A quantum dot of six unit cubes in two layers

Layer 1:
· · ·
A · ·
B C D

Layer 2:
E · ·
F · ·
· · ·

Layers are stacked along z, with x to the right and y up the page. Bound the lowest eigenvalue λ of the continuum −∇² in the union of A to F, with ψ = 0 on its surface. Which shared faces matter most to the lower bound?

Bounds are rounded outwards (lower ones down, upper ones up). Gaps and losses come from the printed bounds.

Enlarging the dot lowers λ, so the enclosing 3×3×2 box gives λ ≥ π²(1/9 + 1/9 + 1/4) ≥ 4.660. The ball of the same volume 6, with a radius just under 1.1273, lies lower too (Faber–Krahn), so λ ≥ π²/1.1273² ≥ 7.766. Along a wall-to-wall chord of length ℓ, the kinetic energy is at least π²/ℓ² per unit probability. Summed over the axis-parallel chords through a point, 1/ℓ² is 1/9 + 1/4 + 1 = 49/36 in B; 1/4 + 1/4 + 1 = 3/2 in A and F; 1/9 + 1 + 1 = 19/9 in C and D; 1/4 + 1 + 1 = 9/4 in E. So λ ≥ 49π²/36 ≥ 13.43.

A plane section, which costs at least its own lowest level (certified separately), can replace two of the chords. Each cube then pays for its section and for the chord normal to it.

normal | sections and their lower bounds | a cheapest cube | λ ≥
x | ABEF 8.58; C, D 19.73 | B: 8.58 + π²/9 | 9.67
y | BCD 10.96; AF 12.33; E 19.73 | B: 10.96 + π²/4 | 13.42
z | ABCD 9.35; EF 12.33 | A: 9.35 + π²/4 | 11.81

The inscribed 3×1×1 box BCD gives λ ≤ 19π²/9 ≤ 20.84. A better trial state mixes the normalized ground states of four boxes, each extended by zero: u₁ on BCD (3×1×1, level 20.84), u₂ on AB (1×2×1, level 22.21), u₃ on AF (1×1×2, level 22.21) and u₄ on EF (1×2×1, level 22.21). Where they overlap, (∫uᵢuⱼ, ∫∇uᵢ·∇uⱼ) is (0.214, 2.89) for u₁u₂; (0.360, 5.34) for u₂u₃ and u₃u₄. These are rounded to the safe side, and ψ = 9u₁ + 10u₂ + 9u₃ + 6u₄ has ∫ψ² ≥ 440.2 and ∫|∇ψ|² ≤ 8565.73, so λ ≤ 19.46.

Hersch's method gives each shared face its own number p, and adds p∫ψ² over that face to the energy on one side and −p∫ψ² on the other, which changes nothing in total. Each cube then separates into intervals with these Robin coefficients at their ends (∞ at walls), and λ is at least the lowest cube's level. The table gives each interval's two coefficients and its ground state, with rounded constants and coordinates measured within the cube, and adds up the exact levels, each rounded down.

cube | x ends: ground state | y | z | level ≥
A | (∞, ∞): sin(πx) | (0.4, ∞): sin(1.79(1−y)) | (∞, 0.5): sin(1.84z) | 9.86 + 3.20 + 3.37 = 16.43
B | (∞, 1.8): sin(2.25x) | (∞, −0.4): sin(1.26y) | (∞, ∞): sin(πz) | 5.04 + 1.59 + 9.86 = 16.49
C | (−1.8, 1.9): sinh(1.80(1−x) + 1.8) | (∞, ∞): sin(πy) | (∞, ∞): sin(πz) | −3.24 + 9.86 + 9.86 = 16.48
D | (−1.9, ∞): sinh(1.80(1−x)) | (∞, ∞): sin(πy) | (∞, ∞): sin(πz) | −3.24 + 9.86 + 9.86 = 16.48
E | (∞, ∞): sin(πx) | (−1.9, ∞): sinh(1.80(1−y)) | (∞, ∞): sin(πz) | 9.86 − 3.24 + 9.86 = 16.48
F | (∞, ∞): sin(πx) | (∞, 1.9): sin(2.27y) | (−0.5, ∞): sin(1.17(1−z)) | 9.86 + 5.14 + 1.35 = 16.35

Hence λ ≥ 16.35, set by F, which beats the planes' 13.42. Subdividing tightens this. Each row below uses the optimal p on its grid for the lower bound, and Rayleigh–Ritz with piecewise triquadratic functions for the upper one. Graded parts grow as 1:3:5 from both ends.

parts per side | numbers p | functions | lower | upper | gap/upper | time
1 | 5 | 11 | 16.45 | 18.45 | 11% | 10 ms
2 equal | 92 | 207 | 17.09 | 18.21 | 6.2% | 30 ms
4 equal | 944 | 2303 | 17.57 | 18.06 | 2.7% | 0.2 s
4 graded | 944 | 2303 | 17.68 | 18.04 | 2.0% | 0.2 s
6 graded | 3420 | 8591 | 17.83 | 18.02 | 1.1% | 1.0 s

The undivided cubes give 16.45 with optimal p. Here one face at a time is held at p = 0, a plain Neumann cut, and the others are re-optimized.

face | size of its best p | λ ≥ | loss
E–F | 1.91 | 15.49 | 0.96
B–C | 1.81 | 15.50 | 0.95
A–F | 0.47 | 15.97 | 0.48
A–B | 0.43 | 16.00 | 0.45
C–D | 1.91 | 16.42 | 0.03